Slicing a valley into transverse oscillators

A particle in two dimensions has H = −∇² + V with V = 3x⁴ + 4x + (2x² + 1)²y² (ħ²/2m = 1). E₀ is its lowest energy. Bound E₀ from below by solving for y at fixed x, and from above by a trial state.

Bounds are rounded outwards (lower ones down, upper ones up). Gaps and percentages come from the rounded numbers as printed.

At fixed x the y oscillator has energy at least 2x² + 1. So E₀ is at least the lowest level of a particle on the line, for which now V = 3x⁴ + 2x² + 4x + 1. For real W(x), integrating ‖ψ′ + Wψ‖² by parts gives H = A†A + U, with A = d/dx + W and U = V + W′ − W². As A†A ≥ 0, E₀ ≥ inf U, and a number lies under U if the difference can be written with no negative term.

With W = ax², U = (3 − a²)x⁴ + 2x² + (2a + 4)x + 1, and inf U is largest near a = −1.73. For W = −3x²/2,
  W′ = −3x and W² = 9x⁴/4
  U = 3x⁴/4 + 2x² + x + 1
  U − 7/8 = 3x⁴/4 + 2x² + x + 1/8 = 2(x + 1/4)² + 3x⁴/4 ≥ 0
so E₀ ≥ 7/8 > 0.87.

With W = bx + a, U = 3x⁴ + (2 − b²)x² + (4 − 2ab)x − a² + b + 1, and inf U is largest near a = 0.936 and b = 2.14. For W = 2x + 1,
  W′ = 2 and W² = 4x² + 4x + 1
  U = 3x⁴ − 2x² + 2
  U − 5/3 = 3x⁴ − 2x² + 1/3 = 3(x² − 1/3)² ≥ 0
so E₀ ≥ 5/3 > 1.66.

With W = kx² + bx + a, U = (3 − k²)x⁴ − 2bkx³ + (−2ak − b² + 2)x² + (−2ab + 2k + 4)x − a² + b + 1, and inf U is largest near a = 0.787, b = 1.74 and k = −0.816. For W = −4x²/5 + 9x/5 + 4/5,
  W′ = 9/5 − 8x/5 and W² = 16x⁴/25 − 72x³/25 + 49x²/25 + 72x/25 + 16/25
  U = 59x⁴/25 + 72x³/25 + x²/25 − 12x/25 + 54/25
  U − 51/25 = (59/25)(x² + 36x/59 − 1/5)² + (9/100)(x + 8/15)² + 453x²/29500 ≥ 0
so E₀ ≥ 51/25 = 2.04.

Upper bound, in the plane. Under ψ², let x and y be independent Gaussians with variances α and β, and means x₀ and 0. The Gaussian has ⟨H⟩ = 1/(4α) + 1/(4β) + 3x₀⁴ + 18x₀²α + 9α² + 4x₀ + β(4x₀⁴ + 24x₀²α + 4x₀² + 12α² + 4α + 1), and α = 1/6, β = 1/3 and x₀ = −1/3 give E₀ ≤ 3/2 + 3/4 − 77/108 + 238/243 = 1223/486 < 2.52.

So 2.04 ≤ E₀ ≤ 2.52, a gap of 11% of the zero-point energy (4.44). Numerically (uncertified) E₀ ≈ 2.358. On the same scale the lower bounds 0.87, 1.66 and 2.04 miss it by 34%, 16% and 7.2%, and the upper by 3.6%. The problem on the line has its level near 2.287, so slicing causes 22% of the best lower bound's miss.